Cutting a C₂₂H₁₄ hydrocarbon with one square, three hexagons and one octagon into fragments: lower bounds in the extended Hubbard model

The molecule is C₂₂H₁₄, with the SMILES C1=CC=C2C=CC3=C4C=CC4=CC=C3C2=C2C=CC=CC2=C1. Its 22 carbons, numbered in that order, have one π orbital each, and the 26 bonds are 1–2–…–22, 1–22, 4–15, 7–14, 8–11 and 16–21. The Hamiltonian is H = −t Σ hᵢⱼ + U Σ nᵢ↑nᵢ↓ + V Σ (nᵢ − 1)(nⱼ − 1), where hᵢⱼ = Σσ (c†ᵢσ cⱼσ + h.c.) hops along a bond. Here t = 1, U = 3 and V = 0.5 on the bonds, so energies are in units of t.

We bound E₀, the lowest energy of this finite lattice model with 22 π electrons, using interacting pieces of at most six atoms.

Bounds are rounded outwards (lower ones down, upper ones up, after a tiny safety margin that can shift even round values). Gaps and percentages come from the printed numbers.

From above, the best determinant found, which breaks spin symmetry with |n↑ − n↓| up to 0.70, gives −16.495 and a matrix-product state of bond dimension 300 gives E₀ ≤ −18.260, with a hopping energy of −27.0. For a lower bound, put xᵢ = nᵢ − 1 and qᵢ = xᵢ²/2. Since Σxᵢ = 0, the on-site terms equal 3Σqᵢ. If H is cut into pieces, E₀ is at least the sum of their lowest eigenvalues, each taken over all electron numbers N and spins S (Anderson's bound).

Start with the stars (an atom and its neighbours). Each term is shared equally among those of the 22 pieces that contain it. Like pieces share a row.

piece | how many | N, S | energy ≥
−(1/2)(h₁₂ + h₂₃) + q₁ + q₂ + q₃ + (1/4)(x₁x₂ + x₂x₃) | 4 | 3, 1/2 | −1.0001
−(1/2)(h₁,₂₂ + h₂₁,₂₂) + q₁ + q₂₂ + (3/4)q₂₁ + (1/4)(x₁x₂₂ + x₂₁x₂₂) | 10 | 3, 1/2 | −1.0318
−(1/2)(h₃₄ + h₄₅ + h₄,₁₅) + q₃ + q₅ + (3/4)(q₄ + q₁₅) + (1/4)(x₃x₄ + x₄x₅ + x₄x₁₅) | 3 | 4, 1 | −1.3468
−(1/2)(h₄,₁₅ + h₁₄,₁₅ + h₁₅,₁₆) + (3/4)(q₄ + q₁₄ + q₁₅ + q₁₆) + (1/4)(x₄x₁₅ + x₁₄x₁₅ + x₁₅x₁₆) | 1 | 4, 1 | −1.3972
−(1/2)(h₆₇ + h₇₈ + h₇,₁₄) + q₆ + (3/4)(q₇ + q₈ + q₁₄) + (1/4)(x₆x₇ + x₇x₈ + x₇x₁₄) | 4 | 4, 1 | −1.3724

So E₀ ≥ −4×1.0001 − 10×1.0318 − 3×1.3468 − 1.3972 − 4×1.3724 = −25.2456. The pieces' ground states disagree: ⟨h₆₇⟩ is 1.05 in {6, 7, 8, 14} but 1.41 in {5, 6, 7} (the trial state has 0.98), and ⟨q₁₄⟩ is 0.107 in {4, 14, 15, 16} but 0.221 in {7, 13, 14, 15} (the trial state has 0.178). Moving a little of a term to the piece where it contributes the higher energy raises the sum.

The next table tunes the shares, then adds a free-electron piece that spans the whole graph (its minimum is −Σ|one-electron levels|), and then lets overlapping pieces trade terms Sᵢ·Sⱼ, xᵢxⱼ and longer hops that cancel in the sum. A piece that lies inside a larger one is dropped. A linking piece is a bond that those rings miss, with its neighbours if that makes at most six.

pieces | how many | atoms in each | equal | tuned | free piece | trades | gap/hopping energy | seconds
bonds | 26 | 2 | −43.02 | −42.96 | −27.27 | −27.27 | 33% | 5.6
stars | 22 | 3–4 | −25.25 | −22.46 | −22.09 | −22.04 | 14% | 9.8
connected triples | 38 | 3 | −28.18 | −25.89 | −23.34 | −23.29 | 19% | 19
squares and hexagons with linking pieces | 10 | 4–6 | −23.97 | −21.92 | −21.38 | −20.84 | 9.6% | 38
connected sets of four | 62 | 4 | −28.17 | −21.59 | −21.48 | −20.53 | 8.4% | 160
bonds with all their neighbours | 23 | 4–6 | −24.82 | −21.09 | −21.00 | −19.71 | 5.4% | 120

For the bonds with all their neighbours, the three steps remove 57%, 1% and 20% of the equal shares' gap. The connected sets of four end above the squares and hexagons with linking pieces, although the latter have up to six atoms.

Here is a whole certificate on the squares and hexagons with linking pieces, with the shares from the column “tuned” rounded. A piece's slack is its mean in the trial state less its bound.

piece | copies | N, S | energy ≥ | slack
−0.2h₁₂ − 0.3h₂₃ + 0.2q₁ + 0.9q₂ + 0.6q₃ − 0.1q₄ + 0.1(x₁x₂ + x₃x₄) | 1 | 3, 1/2 or 5, 1/2 | −0.486 | 0.110
−0.5h₁₂ − 0.4h₁,₂₂ − 0.3h₂₃ + 1.4q₁ + 1.6q₂ + 0.3q₃ + 0.2q₂₂ + 0.3x₁x₂ − 0.1x₁x₂₂ + 0.2x₂x₃ | 1 | 4, 0 | −1.070 | 0.131
−0.3h₁₂ − 0.4h₁,₂₂ − 0.1h₂₁,₂₂ + 1.1q₁ + 0.2q₂ − 0.1q₂₁ + 0.8q₂₂ + 0.1(x₁x₂ + x₁x₂₂ + x₂₁x₂₂) | 1 | 4, 0 | −0.768 | 0.130
−0.2h₁,₂₂ − 0.7(h₁₆,₂₁ + h₂₀,₂₁) − 0.9h₂₁,₂₂ + 0.3(q₁ + q₂₀) + 3.1q₂₁ + 2q₂₂ + 0.5x₁x₂₂ + 0.2(x₁₆x₂₁ + x₂₀x₂₁) + 0.4x₂₁x₂₂ | 1 | 5, 1/2 | −2.037 | 0.307
−0.4h₂₃ − h₃₄ − 0.8h₄₅ − 0.5h₄,₁₅ + 0.3q₂ + 2.1q₃ + 3.2q₄ + 0.7q₅ − 0.1q₁₅ + 0.3(x₂x₃ + x₄x₁₅) + 0.4x₃x₄ + 0.2x₄x₅ | 1 | 4, 0 or 6, 0 | −2.246 | 0.398
−0.2(h₄₅ + h₇,₁₄) − (h₅₆ + h₆₇) + 2.3q₅ + 3q₆ + 1.4q₇ + 0.2q₁₄ + 0.3x₄x₅ + 0.5(x₅x₆ + x₆x₇) + 0.2x₇x₁₄ | 1 | 5, 1/2 | −2.107 | 0.339
−0.5(h₄,₁₅ + h₁₆,₁₇) − (h₁₄,₁₅ + h₁₅,₁₆) − 0.4h₁₆,₂₁ − 0.1q₄ + 1.1q₁₄ + 3.1(q₁₅ + q₁₆) + 0.2q₁₇ + 0.1q₂₁ + 0.2x₄x₁₅ + 0.5(x₁₄x₁₅ + x₁₅x₁₆) + 0.4x₁₆x₁₇ + 0.3x₁₆x₂₁ | 1 | 5, 1/2 or 7, 1/2 | −2.785 | 0.653
−(h₇₈ + h₁₁,₁₂ + h₁₂,₁₃ + h₁₃,₁₄) − 0.8h₇,₁₄ − 0.1h₈,₁₁ + 1.6q₇ + 2.8q₈ + 2.3q₁₁ + 3(q₁₂ + q₁₃) + 1.7q₁₄ + 0.5(x₇x₈ + x₁₁x₁₂ + x₁₂x₁₃ + x₁₃x₁₄) + 0.3x₇x₁₄ + 0.6x₈x₁₁ | 1 | 6, 0 | −4.475 | 1.130
−(h₈₉ + h₉,₁₀ + h₁₀,₁₁) − 0.9h₈,₁₁ + 0.2q₈ + 3(q₉ + q₁₀) + 0.7q₁₁ + 0.5(x₈x₉ + x₉x₁₀ + x₁₀x₁₁) − 0.1x₈x₁₁ | 1 | 4, 0 | −3.084 | 0.489
−0.5h₁₆,₁₇ + 0.1h₁₆,₂₁ − (h₁₇,₁₈ + h₁₈,₁₉ + h₁₉,₂₀) − 0.3h₂₀,₂₁ − 0.1(q₁₆ + q₂₁) + 2.8q₁₇ + 3(q₁₈ + q₁₉) + 2.7q₂₀ + 0.1x₁₆x₁₇ + 0.5(x₁₇x₁₈ + x₁₈x₁₉ + x₁₉x₂₀) + 0.3x₂₀x₂₁ | 1 | 6, 0 | −3.021 | 0.131

So E₀ ≥ −0.486 − 1.070 − 0.768 − 2.037 − 2.246 − 2.107 − 2.785 − 4.475 − 3.084 − 3.021 = −22.079. The slacks add up to 3.818, which is this certificate's gap up to rounding, and 30% of that lies in the piece on {7, 8, 11, 12, 13, 14}. The best entry in the table of all the cuts gives −19.71 ≤ E₀ ≤ −18.260.